Casimir bounds for Cu₅ as a 5-site fragment of the face-centred cubic lattice

All 5 sites are Cu²⁺ (s = 1/2). H = Σ J Sᵢ·Sⱼ over 5 bonds (model values, cm⁻¹):
J = 40 on 1–3, 1–4, 2–4, 3–4, 4–5
Bound E₀, the lowest of its 32 energies, by splitting H into solvable pieces.

Bounds are rounded outwards (lower ones down, upper ones up). Gaps come from the printed bounds.

If H is a sum of pieces, E₀ is at least the sum of their lowest eigenvalues. S(A) sums the spins on the sites A, so S(A)² = Σ s(s+1) + 2Σ Sᵢ·Sⱼ. Two such spins of sizes a and b, coupled to c (written a ⊗ b → c), have S(A)·S(B) = [c(c+1) − a(a+1) − b(b+1)]/2.

Minimizing each bond, E₀ ≥ −5×40×(1/2)×(1/2 + 1) = −150. That would need S₄·S(1,2,3,5) = −4×0.75 = −3, below its minimum −1.5.

A star is a site with some of its neighbours. A linear program shares the couplings among stars:
  40 S₄·S(1,2,3,5) ≥ −40×(1/2)×(2 + 1) = −60
  40 S₁·S₃ ≥ −40×(1/2)×(1/2 + 1) = −30
So E₀ ≥ −60 − 30 = −90. No weights do better: ⟨Sᵢ·Sⱼ⟩ = −0.75 on 1–3; −0.25 on 1–4, 3–4; −0.5 on 2–4, 4–5 obeys all such inequalities at this energy. But it makes S(1,3,4)² = 2.25 + 2×(−0.75 − 2×0.25) = −0.25, below its minimum 0.75.

Adding triangles:
  20 S(1,3,4)² ≥ 20×(1/2)×(3/2) = 15
  40 S₄·S(2,5) ≥ −40×(1/2)×(1 + 1) = −40
Subtract the squares' s(s+1) terms, 60×0.75 = 45. So E₀ ≥ 15 − 40 − 45 = −70.

Any state's mean energy bounds E₀ from above. A collinear state with 4 down frustrates 1–3 and gives −4×10 + 10 = −30. In a coupled state Sᵢ acts as gᵢS(A) (projection theorem), with g = 1 at first. Joining A to B adds the energy K times the product S(A)·S(B), where K = Σ J gᵢgⱼ over the bonds between them:
  Align S(2,5) to 1: g = 1/2.
  S₁ with S₃, 1/2 ⊗ 1/2 → 0: product (0 − 0.75 − 0.75)/2 = −0.75, K = 40, energy −30.
  S(2,5) with S₄, 1 ⊗ 1/2 → 1/2: product (0.75 − 2 − 0.75)/2 = −1, K = 2×40×(1/2) = 40, energy −40.
So E₀ ≤ −30 − 40 = −70, with S = 1/2 carried by S(2,4,5).

method | certified E₀ | relative gap to −70.000
5 bonds | ≥ −150.000 | 114%
+ 13 stars | ≥ −90.000 | 29%
+ 1 triangle | ≥ −70.000 | 0
SDP, ⟨O†O⟩ ≥ 0 for O linear in the spins (5 moments, <0.1 s) | ≥ −105.001 | 50%
SDP, O quadratic (11 moments, <0.1 s) | ≥ −70.0001 | <0.001%
collinear | ≤ −30.000 | 57%
coupled | ≤ −70.000 | 0

The bounds meet: E₀ = −70 cm⁻¹ exactly, and the coupled state minimizes every piece of the last split at once.